A two-dimensional donor in a 60° sector with a Neumann wall: Temple and Lehmann bounds

In effective atomic units, H = −½∇² − 1/r acts in the 2D continuum region r < 5, 0 < φ < π/3, with ∂ψ/∂r = 0 at r = 5 and ψ = 0 on the flat part of the boundary. Enclose E, the lowest level with the angular factor sin 3φ. Levels are counted within that sector.

Bounds, including intermediate ones, are rounded outwards (lower ones down, upper ones up). Gaps come from the printed numbers.

If E < ρ ≤ E₂, the second level, then (H − E)(H − ρ) ≥ 0. That gives Temple's E ≥ ⟨H⟩ − variance/(ρ − ⟨H⟩) whenever ⟨H⟩ < ρ. A polynomial with one node whose local energy Hψ/ψ is proved to exceed 0.926 shows that E₂ does too. Rounding down, take ρ = 0.92.

The angular factor is an eigenfunction of the angular Laplacian with eigenvalue −9. Put r = 5x and write the radial function as r³ f(x). On 0 < x < 1,
  Hf = [−x f″ − 7f′ − 10f]/(50x).
The measure is x⁷ dx, and f needs f′(1) = −3f(1). The first three basis functions are
  f₁ = 4 − 3x,  Hf₁ = −(19/50)/x + 3/5
  f₂ = 5x − 4x²,  Hf₂ = −(7/10)/x + 7/25 + (4/5)x
  f₃ = 6x² − 5x³,  Hf₃ = −48/25 + (3/2)x + x²
i, j | ⟨fᵢ, fⱼ⟩ | ⟨fᵢ, Hfⱼ⟩ | ⟨Hfᵢ, Hfⱼ⟩
1, 1 | 7/30 | 71/2800 | 103/26250
1, 2 | 211/990 | 89/3600 | 41/7500
2, 2 | 13/66 | 1733/66000 | 52/5625
1, 3 | 43/220 | 79/3300 | 8513/1260000
2, 3 | 313/1716 | 149/5500 | 24749/1980000
3, 3 | 31/182 | 4189/143000 | 2947/165000

Alone, f₁ has ⟨H⟩ = 213/1960 ≈ 0.10867 and variance 0.005006. Subtracting 0.005006/0.8113 ≈ 0.00617 gives E ≥ 0.10250.
The 2×2 secular equation 917000ε² − 1000285ε + 93698 = 0 has roots 0.10349 and 0.98734 (rounded up), so E ≤ 0.10349. Lehmann's vector, which maximizes the Temple bound, is near
  f = 5f₁ − 2f₂ = 20 − 25x + 8x²,
  Hf = −(1/2)/x + 61/25 − (8/5)x,
with ⟨H⟩ ≈ 0.1036699 and variance 1.657e-4. Subtracting 1.657e-4/0.8163 ≈ 0.0002030 gives E ≥ 0.103466.
The 3×3 secular equation ε³ − 3.420145ε² + 2.559793ε − 0.2293522 ≈ 0 has roots 0.10347, 0.92796 and 2.3888 (rounded up), so E ≤ 0.10347. Lehmann's vector is near
  f = 48f₁ − 27f₂ + 4f₃ = 192 − 279x + 132x² − 20x³,
  Hf = (33/50)/x + 339/25 − (78/5)x + 4x²,
with ⟨H⟩ ≈ 0.103475280 and variance 4.960e-6. Subtracting 4.960e-6/0.8165 ≈ 0.000006075 gives E ≥ 0.10346920.

More polynomials close the gap, which is given relative to Δ = E₂ − E ≈ 0.823:
functions | Ritz upper | Temple with Ritz's vector | Lehmann lower | gap/Δ | seconds
1 | 0.1087 | 0.1025 | 0.1025 | 0.0075 | 0.001
2 | 0.103490 | 0.103424 | 0.103467 | 2.8e-5 | 0.002
3 | 0.10346939 | 0.10346909 | 0.10346920 | 2.3e-7 | 0.002
4 | 0.1034693327 | 0.1034693180 | 0.1034693239 | 1.1e-8 | 0.004

The sector's lowest level of H + g/r is concave in g, with slope ⟨1/r⟩. Local-energy bounds put it above 0.128710 at g = 0.1, above 0.078153 at g = −0.1 and below 0.103470 at g = 0. The two chords give 0.25240 ≤ ⟨1/r⟩ ≤ 0.25317.